Anharmonic zero-point energy of BrCN

In dimensionless normal coordinates q ∈ ℝ⁴, without rotational and Coriolis terms, model BrCN by H = Σωᵢ(pᵢ² + qᵢ²)/2 + V₃ + V₄ + 1.5Σqᵢ⁶, with pᵢ = −i∂ᵢ. In cm⁻¹, ω₁ = 2294 (C–N stretch), ω₂ = 587 (C–Br stretch), ω₃ = 369 (bend) and ω₄ = 369 (bend), and

V₃ = −108q₁³ − 59q₁²q₂ + 29q₁q₂² + 227(q₁q₃² + q₁q₄²) − 25q₂³ + 35(q₂q₃² + q₂q₄²),
V₄ = 7.3q₁⁴ + 2.8q₁²q₂² − 50(q₁²q₃² + q₁²q₄²) + 1.3q₂⁴ − 2.8(q₂²q₃² + q₂²q₄²) + 12(q₃⁴ + q₄⁴) + 24q₃²q₄².

These are the leading terms, rounded, of a fit to B3LYP/def2-TZVPP gradients, and the sextic wall is added by hand. Bound the lowest eigenvalue E. All claims are about this model, not about experiment.

Bounds, including any figure marked "at least", are rounded outwards (lower ones down, upper ones up), and the threshold for t is rounded up. Widths and percentages come from the printed numbers.

The wall is needed. Without it, the potential along q = t(−1, 0, 1, 0) is 1331.5t² − 119t³ − 30.7t⁴, negative beyond t = 4.93, so a wave packet moved out there has arbitrarily low energy.

The harmonic ground state has energy 1809.5, plus ¾(7.3 + 1.3 + 24) + ¼(2.8 − 100 − 5.6 + 24) = 4.75 from V₄ and 11.25 from the wall. So E ≤ 1825.5. At second order, V₃'s mean slopes lower this by 79.5²/4588 + 32²/1174 = 2.25, and its three-quantum states by 10.73 (4.25 from q₁q₃²). The result, 1812.52, is no bound.

For polynomials Wᵢ(q), ‖(∂ᵢ + Wᵢ)ψ‖² ≥ 0 says that pᵢ² ≥ ∂ᵢWᵢ − Wᵢ². So E ≥ L if the potential plus Σωᵢ(∂ᵢWᵢ − Wᵢ²)/2 − L is a sum of squares. A semidefinite program finds W and Gram matrices of sizes 16, 8, 8 and 3, which are then made exact and checked. The slack is the distance from L to the best upper bound, 1811.39, relative to the 14.1 by which the harmonic state lies above that.

terms in Wᵢ | coefficients | L | slack | time
linear | 8 | 1053.5 | 5380% | 100 ms
linear, and qᵢ², qᵢ³ | 14 | 1427.1 | 2730% | 100 ms
any quadratic (without qᵢ³) | 22 | 1670.3 | 1000% | 100 ms
cubic in qᵢ and one other mode | 42 | 1806.0 | 38% | 200 ms
any cubic | 48 | 1806.1 | 38% | 200 ms

Ritz's method gives E ≤ 1821.77 with up to 2 quanta (15 states), 1811.62 with up to 4 quanta (70 states), 1811.45 with up to 6 quanta (210 states) and 1811.39 with up to 14 quanta (3060 states).

The last certificate's largest terms are

W₁ ≈ 0.997q₁ + 0.072q₃² + 0.072q₄² − 0.046q₁² − 0.025q₁q₂
W₂ ≈ 1.01q₂ − 0.06 − 0.041q₂² + 0.029q₃² + 0.029q₄²
W₃ ≈ 0.996q₃ + 0.174q₁q₃ + 0.046q₂q₃ − 0.039q₁²q₃ + 0.026q₃³
W₄ ≈ 0.996q₄ + 0.174q₁q₄ + 0.046q₂q₄ − 0.039q₁²q₄ + 0.026q₄³

To first order, 227q₁q₃² calls for 2·227/3032 = 0.15 as the coefficient of q₁q₃ in W₃; the optimum has 0.17. The dual program is a relaxation: it minimizes the energy over moments of q that obey just these inequalities. The next table gives the fall in L when one Wᵢ alone is kept linear, and uncertified moments for linear W / cubic W / the best Ritz state.

mode | loss | ⟨q⟩ | ⟨q²⟩ | ⟨q⁴⟩
1 (2294) | 410 | −0.223 / −0.037 / −0.035 | 0.965 / 0.515 / 0.510 | 9.23 / 0.82 / 0.78
2 (587) | 13 | −0.009 / 0.053 / 0.051 | 0.522 / 0.500 / 0.494 | 2.43 / 0.75 / 0.73
3 (369) | 3.2 | 0 | 1.085 / 0.501 / 0.491 | 11.80 / 0.79 / 0.71
4 (369) | 3.2 | 0 | 1.085 / 0.501 / 0.491 | 11.80 / 0.79 / 0.71

Of the first row's slack, the second row (one-mode terms) removes 49%, and the fourth (those and pairs of modes) 99.29%. For this model of BrCN, 1806.1 ≤ E ≤ 1811.39, a width of 0.29% of E. The harmonic value 1809.5 is not excluded, and the second-order one is too high by at least 1.1. With the wall raised from 1.5, the same methods give [1819, 1831] (width 12) at 4.5 and [1857, 1883] (width 26) at 15.

Gaps and ratios use the printed bounds unless stated. Intermediate decimals and uncertified values are each rounded from full precision. The final lower bound is the row 'any cubic', and needs its whole certificate, not just the terms printed.